Temple's bound for H₆⁵⁺ as a piece of the body-centred cubic lattice

Nuclei 1–6, each of charge 1, are fixed at (0,1,1), (1,0,0), (1,0,2), (2,1,1), (3,2,0) and (3,2,2), in units of 2/√3. An electron in ℝ³, at distances r₁, …, r₆ from them, has H = −½Δ − 1/r₁ − … − 1/r₆ in atomic units. We enclose its ground energy E from a trial function's mean ⟨H⟩ and variance σ².

Bounds are rounded outwards (lower ones down, upper ones up), and gaps come from the printed numbers. Each basis's ⟨H⟩ and Eckart's numerator are rounded up, and ρ and Eckart's denominator down.

The point group Cs makes the sites within {2,3} and {5,6} equivalent. The distances, which the sums use unrounded, are
site | to 1 | to 2 | to 3 | to 4 | to 5 | to 6 | others' charge/distance, summed | ⟨H⟩ in its 1s orbital
1 | 0 | 2 | 2 | 2.31 | 3.83 | 3.83 | 1.96 | −2.38
2 | 2 | 0 | 2.31 | 2 | 3.27 | 4 | 1.99 | −2.42
4 | 2.31 | 2 | 2 | 0 | 2 | 2 | 2.43 | −2.81
5 | 3.83 | 3.27 | 4 | 2 | 0 | 2.31 | 1.75 | −2.21

The ground state has no node, so the group leaves it unchanged, and all trial functions below are invariant too. If ρ is at most the next level of that symmetry, then ⟨(H−E)(H−ρ)⟩ ≥ 0, so E ≥ ⟨H⟩ − σ²/(ρ − ⟨H⟩) once ⟨H⟩ < ρ. Birman–Schwinger with N Sturmian shells on each of the 6 sites and a bounded tail certifies these floors under the first three such levels:
N | lowest | second | third | time
2 | −3.76 | −3.64 | −3.53 | 70 ms
4 | −3.04 | −2.62 | −2.28 | 70 ms
6 | −3.00 | −2.53 | −2.15 | 0.3 s
8 | −2.99 | −2.51 | −2.12 | 1.1 s
10 | −2.986 | −2.503 | −2.114 | 6.1 s
So take ρ = −2.51.

As a first trial function u, add up
3e^(−1.2r₁²);
4e^(−1.2rᵢ²) for i = 2,3;
4e^(−0.15r₄²) + 10e^(−1.2r₄²);
−e^(−0.15rᵢ²) + 2e^(−1.2rᵢ²) for i = 5,6.
With T = −½Δ and V = T − H, normalized u has ⟨T⟩ = 0.624, ⟨V⟩ = 3.489, ‖Tu‖² = 1.301, 2⟨Tu,Vu⟩ = 5.900 and ⟨V²⟩ = 13.535. So ⟨H⟩ is in [−2.866, −2.865] and σ² = ‖Hu‖² − ⟨H⟩² ≈ 1.301 − 5.900 + 13.535 − 8.213, from unrounded integrals, is at most 0.723, which gives E ≥ −2.866 − 0.723/0.355 ≥ −4.91.

Now give each site Gaussians with exponents 0.03×2.5ʲ, j = 0–31 for s, 1–10 for p, 1–6 for d and 2–4 for f, and keep their combinations of that symmetry; the interval integrals take 29 s. Temple uses the Ritz vector, and Lehmann's bound is Temple's maximized over the basis, which grows in j or in angular momentum, whichever gives the smaller σ². The split is the percentage of σ² within 0.1 of a site, from 0.1 to 1, and beyond 1 (uncertified).
basis | size | ⟨H⟩ | σ² ≤ | split | Temple | Lehmann | its gap/(−E)
s, j≤3 | 16 | −2.907 | 0.536 | 34/53/13 | −4.26 | −4.18 | 43%
s, j≤6 | 28 | −2.957 | 0.327 | 71/20/9 | −3.69 | −3.61 | 22%
s, j≤10 | 44 | −2.958 | 0.111 | 48/25/27 | −3.21 | −3.17 | 7.1%
sp, j≤10 | 144 | −2.980 | 0.0588 | 84/10/6 | −3.11 | −3.10 | 4.0%
sp, j≤15 | 164 | −2.9805 | 0.0150 | 39/37/24 | −3.013 | −3.007 | 0.89%
spd, j≤15 | 260 | −2.9820 | 0.00571 | 93/4/3 | −2.995 | −2.994 | 0.40%
spd, j≤20 | 280 | −2.98201 | 0.000933 | 60/22/18 | −2.9840 | −2.9837 | 0.057%
spd, j≤25 | 300 | −2.982014 | 0.000476 | 23/42/35 | −2.98303 | −2.98270 | 0.023%
spdf, j≤25 | 366 | −2.982044 | 0.000102 | 64/20/16 | −2.98227 | −2.98222 | 0.0059%
spdf, j≤31 | 390 | −2.9820443 | 5.06×10⁻⁵ | 27/41/32 | −2.982152 | −2.982111 | 0.0022%
In the last row Temple's bound is 5.06×10⁻⁵/0.472 ≈ 0.00011 under ⟨H⟩, and beats the Sturmian floor −2.986.

Raising the top exponent from 27940 to 2.7×10⁶ divides σ² by 6.1 and lifts Temple's bound by 0.011, while the unrounded ⟨H⟩ moves by 8×10⁻⁹. A missing cusp costs variance in proportion to (charge × ψ)² at the site. The best ψ has |ψ| = 0.22 at {1}, |ψ| = 0.25 at {2,3}, |ψ| = 0.54 at {4} and |ψ| = 0.11 at {5,6}, which, counting every site, predicts shares of 10%, 25%, 60% and 5% (rounded to total 100%); within 0.1 of the sites, the row spd, j≤15 has 10%, 26%, 59% and 5%.

Leaving out some of the 390 functions moves the two unrounded bounds as follows:
left out | ⟨H⟩ rises by | Lehmann falls by
j>10 | 6.5×10⁻⁶ | 0.10
exponents up to 0.075 | 6.9×10⁻⁸ | 8.4×10⁻⁷
p | 0.00079 | 0.013
d | 0.00090 | 0.0086
f | 3.0×10⁻⁵ | 0.00048
those on {1} | 0.0040 | 0.0061
those on {2,3} | 0.012 | 0.016
those on {4} | 0.025 | 0.066
those on {5,6} | 0.0025 | 0.0026

The second level's floor from N = 2, −3.64, is under E itself and can't serve as ρ. With ρ = −2.62 from N = 4, Temple's last gap would be 0.00014 in place of 0.00011. Lehmann's method with two levels under ρ = −2.12 gives E ≥ −2.982081. Its floor for the second level of this symmetry, with the second Ritz value, puts that level in [−2.497454, −2.497372], which is [0.48459, 0.48471] above E. By Eckart's inequality, at most (⟨H⟩ − E)/(ρ − E) ≤ 3.7×10⁻⁵/0.472 ≤ 7.9×10⁻⁵ of the last Ritz vector's squared norm lies outside the true state. Altogether −2.982081 ≤ E ≤ −2.9820443.